12 repelling beads joined by 18 springs

Classical beads a to l move in three dimensions. Each of the springs ab, ac, bc, bd, cd, de, di, ef, eg, ei, fg, fh, gh, ij, ik, jk, jl, kl has the energy r²/2, and each of the 66 pairs of beads adds 1/r, r being their distance. Springs can cross. Enclose the lowest energy E₀.

Bounds are rounded outwards (lower ones down, upper ones up), the best c down, and energies in other dimensions up. Unless stated otherwise, gaps come from the printed bounds.

For any w > 0, 1/r ≥ m(w) − wr²/2 with m = (3/2)w^(1/3), and equality at w = 1/r³. Giving each pair a weight w leaves Σ m(w) plus a quadratic form in the positions, with the matrix Ω = L − L(w), where L is the springs' graph Laplacian and L(w) that of the weights. So Ω ⪰ 0 proves E₀ ≥ Σ m(w).

Equal weights. The degrees are 2, 3, 3, 4, 4, 3, 3, 2, 4, 3, 3, 2, and det(λ − L) = λ(λ − 2)(λ − 3)²(λ − 4)⁴(λ² − 6λ + 2)². Its lowest nonzero root, 0.35425, must cover the eigenvalue 12w of L(w), so w = 0.02952 (rounded down) and E₀ ≥ 30.59.

Paths. There are 18, 15, 18, 12, 3 pairs at graph distances D = 1, 2, 3, 4, 5. Try w = c/D³. By Cauchy–Schwarz a pair's r² is at most D times the sum of r² along a shortest path, so it loads each spring there by c/D², shared equally among such paths. The loads, divided by c, are
de di ei: 1 + 4/4 + 6/9 + 4/16 + 1/25 = 2.9567
bd cd ef eg ij ik: 1 + (5/2)/4 + 5/9 + 4/16 + 1/25 = 2.4706
ab ac fh gh jl kl: 1 + (1/2)/4 + 1/9 + 2/16 + 1/25 = 1.4011
bc fg jk: 1
Loads up to 1 keep Ω ⪰ 0, so c ≈ 0.3382. The unrounded c gives m ≈ 1.0451, 0.5225, 0.3484, 0.2613, 0.2090 and E₀ ≥ 36.68. Testing Ω directly allows c = 0.4197, for 39.41.

Free weights. E is convex in the Gram matrix of the beads, so its minimum in 11 dimensions is easy to find, and its unrounded distances give the best w, here rounded down.
pairs | D | r | w | m | r in 3D
ab ac fh gh jl kl | 1 | 1.110 | 0.731 | 1.3512 | 1.11
bc fg jk | 1 | 0.903 | 1.35 | 1.6578 | 0.90
bd cd ef eg ij ik | 1 | 1.386 | 0.375 | 1.0817 | 1.39
de di ei | 1 | 1.532 | 0.278 | 0.9790 | 1.53
ad eh il | 2 | 2.324 | 0.0796 | 0.6453 | 2.32
be bi ce ci df dg dj dk ej ek fi gi | 2 | 2.783 | 0.0463 | 0.5386 | 2.78
ae ai dh dl el hi | 3 | 3.731 | 0.0192 | 0.4017 | 3.73
bf bg bj bk cf cg cj ck fj fk gj gk | 3 | 3.855 | 0.0174 | 0.3887 | 3.80–3.91
af ag aj ak bh bl ch cl fl gl hj hk | 4 | 4.729 | 0.00945 | 0.3171 | 4.73
ah al hl | 5 | 5.558 | 0.00582 | 0.2698 | 5.56
Ω has the diagonal 0.371, 0.363, 0.363, 2.391, 2.391, 0.363, 0.363, 0.371, 2.391, 0.363, 0.363, 0.371, and exact elimination finds only the positive pivots 0.371, 0.168, 0.02, 0.378, 1.67, 0.189, 0.02, 0.002, 0.215, 0.01, 0.009. So E₀ ≥ 42.596. Weights of 14 digits (0.01 s) give 42.61892, and with the best of 150 descents in 3D,
42.61892 ≤ E₀ ≤ 42.61981.

Relative to the upper bound, the gap is 28% with equal weights, 14% with paths, 7.5% with the best c and 0.0021% with free weights. The relaxed optimum spans 5 dimensions (numerically), with Σx² = 31.1, 31.1, 0.408, 0.408, 0.408 along its principal axes. The trial has Σx² = 31.1, 31.1, 1.22. Of the gap, from unrounded values, under 0.1% is the quadratic form Ω, and the tangents lose over 99.9%, led by the row of bf (99.9%). The best energies found in 1D (52.3507) and in 2D (42.6769) obey the same bound.